Two unequal rooms joined by two doors

The hard box 0 < x < 7, 0 < y < 4 has a thin hard wall at x = 4, open for 0 < y < 1 and 2 < y < 3. Bound the lowest levels of the continuum −∇².

Bounds, including those on the lowest level's shift, are rounded outwards (lower ones down, upper ones up). Gaps, percentages and the shift come from the printed numbers.

Without the wall, the first levels are 65π²/784 = 0.8183 and 113π²/784 = 1.423. With the doors shut, the first is π²/8 = 1.233701. At energy E, the mode sin qy with q = mπ/4 has κ = √(q² − E), and with unit value at the wall and zero at both ends, its slope drops there by D = κ(coth 4κ + coth 3κ).

Weinstein's method lowers the levels by relaxing ψ = 0 on the wall to the single condition ∫gψ dy = 0. Take g = 7 on (1, 1.25), 5 on (1.25, 1.75), 12 on (1.75, 2), 10 on (3, 3.25) and 2 on (3.25, 4), so that G = ∫g sin qy dy = [7 cos(q) − 2 cos(5q/4) + 7 cos(7q/4) − 12 cos(2q) + 10 cos(3q) − 8 cos(13q/4) − 2 cos(4q)]/q. At E = 1.19:

m | κ | D | G | G²/D ≤
1 | 0.757067i | −7.290 | 8.639 | −10.23
2 | 1.130 | 2.263 | 0.787 | 0.28
3 | 2.0885 | 4.177 | 0.269 | 0.02
4 | 2.946 | 5.892 | −6.041 | 6.20
5 | 3.7724 | 7.545 | 0.434 | 0.03
6 | 4.5844 | 9.169 | 2.730 | 0.82
7 | 5.388 | 10.78 | −2.382 | 0.53
8 | 6.188 | 12.38 | 0.477 | 0.02
9 | 6.984 | 13.97 | 1.818 | 0.24
10 | 7.778 | 15.56 | 0.909 | 0.06

The later terms add at most 1.82, for a total of at most −0.21. A negative total means that the constraint removes the one level below E, so λ₁ ≥ 1.19. From above, let ψ solve −∇²ψ = Eψ in each room. Across the doors it is piecewise linear, with 0 at the ends and 1 at 0.5 and 3 at 2.5. Its transform is F = [4 sin(q/2) − 2 sin(q) − 6 sin(2q) + 12 sin(5q/2) − 6 sin(3q)]/q². At E = 1.21:

m | κ | D | F | F²D ≤
1 | 0.770162i | −13.324 | 1.5570 | −32.30
2 | 1.1213 | 2.246 | −0.671 | 1.02
3 | 2.0837 | 4.167 | −0.100 | 0.05
4 | 2.9427 | 5.885 | 1.621 | 15.47
5 | 3.770 | 7.540 | −0.080 | 0.05
6 | 4.582 | 9.164 | −0.435 | 1.74
7 | 5.387 | 10.77 | 0.803 | 6.95
9 | 6.982 | 13.96 | −0.486 | 3.30
10 | 7.777 | 15.55 | 0.157 | 0.39
11 | 8.569 | 17.14 | 0.017 | 0.01

The modes that the table skips have F = 0. The later terms add at most 1.44, for a total of at most −1.88. This has the sign of ∫|∇ψ|² − Eψ², so λ₁ ≤ 1.21. With several functions of each kind the sums become matrices, whose negative eigenvalues count the levels. The first row below starts afresh, with a constant g on each piece of wall and a single hat function in each door, and later rows subdivide these, most finely near the wall's tips.

functions g, ψ | λ₁ | λ₂ | λ₃ | λ₄ | λ₁'s gap/shift | time
2, 2 | 1.177 to 1.209 | 1.606 to 1.660 | 2.81 to 2.98 | 3.026 to 3.065 | 86% | 0.1 s
7, 5 | 1.191 to 1.202 | 1.629 to 1.648 | 2.907 to 2.949 | 3.047 to 3.057 | 30% | 0.2 s
14, 12 | 1.1951 to 1.1978 | 1.635 to 1.641 | 2.922 to 2.933 | 3.050 to 3.053 | 7.3% | 0.3 s
31, 29 | 1.19629 to 1.19649 | 1.637 to 1.638 | 2.927 to 2.928 | 3.051 to 3.052 | 0.54% | 0.5 s

The shift of λ₁ from the shut room is 0.03721 to 0.03742, and the table divides by the first. That is 9.0% of what removing the wall would give, with 50% of it open.